Confining the equilibrium size of ¹B₁ in two electrons on three charges 3/4 (isosceles triangle with apex angle 90°)

Two electrons move in the continuum around fixed point charges: X(1) and X(3) are each a distance R from X(2), at an angle of 90°. In atomic units Ĥ = h₁ + h₂ + 1/r₁₂ + C/R, with h = −∇²/2 − (3/4)/r_X(1) − (3/4)/r_X(2) − (3/4)/r_X(3). Here C/R is the centres' exact repulsion, so C is 2·(9/16)/1 + (9/16)/1.414 ≈ 1.523. The point group is C2v, with X(1) at (0, 0.71, −0.24)R, X(2) at (0, 0, 0.47)R and X(3) at (0, −0.71, −0.24)R. E(R) is the lowest level in ¹B₁ (transforming like x). Where is its minimum, with the shape held fixed?

Bounds are rounded outwards (lower ones down, upper ones up), C is rounded down in the bound for small R, and each chord's constant term comes from its rounded slope. Gaps and the percentage come from the printed numbers, and the gaps are rounded up.

At each size, h is replaced by certified lower bounds on its levels, and 1/r₁₂ by the smaller (Q r₁₂ Q)⁻¹ on a set Q of orbital pairs. That is Bazley's lower bound on E, and it also gives a ρ below the next level. A normalized ψ of K correlated Gaussians gives the upper bound λ, with residual r = (Ĥ − λ)ψ. For a shift c that makes Ĥ + c positive, (Ĥ − E)(Ĥ − ρ)/(Ĥ + c) ≥ 0. This weighted form of Temple's inequality puts E within the gap μ(ρ + c)/(ρ − λ) of λ, for a certified μ ≥ ⟨r|(Ĥ + c)⁻¹|r⟩, rounded up far enough to cover the rounding of λ. An uncertified scan with a small basis locates the well and guides the choice of sizes. At R = 2.5, where ρ = −0.462 and c = 2.121:

K | λ | weighted gap
8 | −0.4875 | 0.00714·1.659/0.0255 ≤ 0.4646
16 | −0.4900 | 0.00154·1.659/0.0280 ≤ 0.0913
32 | −0.4906 | 0.000268·1.659/0.0286 ≤ 0.0156
64 | −0.49077 | 5.64×10⁻⁵·1.659/0.02877 ≤ 0.00326
128 | −0.490788 | 1.18×10⁻⁵·1.659/0.028788 ≤ 0.000681
256 | −0.490792 | 2.81×10⁻⁶·1.659/0.028792 ≤ 0.000162

The well's lowest upper bound is U = −0.490792, at R = 2.5. Other sizes, each with its own c, can do with fewer Gaussians where they lie well above that:

R | Bazley | ρ | K | λ | weighted gap | best lower bound L | seconds
0.7 | 0.2059 | 0.265 | 8 | 0.2132 | 0.00772·3.99/0.0518 ≤ 0.5947 | 0.2059 | 12
1.6 | −0.4440 | −0.390 | 16 | −0.4394 | 0.00130·2.439/0.0494 ≤ 0.0642 | −0.4440 | 15
2.2 | −0.4916 | −0.443 | 256 | −0.487542 | 2.94×10⁻⁶·1.795/0.044542 ≤ 0.000119 | −0.487661 | 96
2.4 | −0.4939 | −0.462 | 256 | −0.490509 | 1.83×10⁻⁶·1.694/0.028509 ≤ 0.000109 | −0.490618 | 100
2.5 | −0.4941 | −0.462 | 256 | −0.490792 | 2.81×10⁻⁶·1.659/0.028792 ≤ 0.000162 | −0.490954 | 99
2.6 | −0.4936 | −0.463 | 256 | −0.490469 | 4.12×10⁻⁶·1.642/0.027469 ≤ 0.000247 | −0.490716 | 76
2.78 | −0.4915 | −0.461 | 256 | −0.488716 | 3.08×10⁻⁶·1.602/0.027716 ≤ 0.000179 | −0.488895 | 92
3.5 | −0.4770 | −0.450 | 128 | −0.473858 | 1.51×10⁻⁵·1.505/0.023858 ≤ 0.000953 | −0.474811 | 35
6.3 | −0.4224 | −0.424 | 16 | −0.4144 | no bound | −0.4224 | 10
13 | −0.4230 | −0.424 | 32 | −0.379 | no bound | −0.4230 | 28

Scaling lengths by R turns R²Ĥ into a kinetic energy plus R times a fixed potential, so R²E is concave and lies above its chords. Between sizes a and b, R²(E − U) is therefore at least its own chord less |U|(R − a)(b − R). Give each size with L > U the reach w = R√((L − U)/|U|), rounded down. By Cauchy–Schwarz, E stays above U between two sizes whose reaches add up to more than the step between them:

R | L − U | w | w + next w, against the step
0.7 | 0.696692 | 0.834 | 1.328 > 0.9
1.6 | 0.046792 | 0.494 | 0.669 > 0.6
2.2 | 0.003131 | 0.175 | 0.2201 > 0.2
2.4 | 0.000174 | 0.0451 | —
2.5 | −0.000162 | no reach | —
2.6 | 0.000076 | 0.0323 | 0.2043 > 0.18
2.78 | 0.001897 | 0.172 | 0.803 > 0.72
3.5 | 0.015981 | 0.631 | 2.981 > 2.8
6.3 | 0.068392 | 2.35 | 7.18 > 6.7
13 | 0.067792 | 4.83 | —

For small R, uniting the centres and dropping the electrons' repulsion (1s², charge 9/4) gives E ≥ −5.0625 + 1.5227/R, which is at least 0.01 up to R = 0.3. Its reach there is 0.303, and 1.137 > 0.4 joins it to R = 0.7. Over R ≤ 13, then, E is lowest between R = 2.4 and 2.6 (±4.0%), which proves a local minimum. The chords there, rounded down to R²E ≥ 2.994109 − 2.425029R and 3.150980 − 2.487777R, keep E above −0.49103 and −0.49105, so that minimum is in [−0.49105, −0.490792]. Reaching R = 6.3 from there costs at least 0.068392. The minimum is at least 0.07145 above separated centres with one 1s electron on a charge 3/4 and one 1s electron on another charge 3/4 (−9/32 − 9/32 = −0.5625). Bazley's bounds alone first exceed U at R = 1.6 and 3.5, going outwards.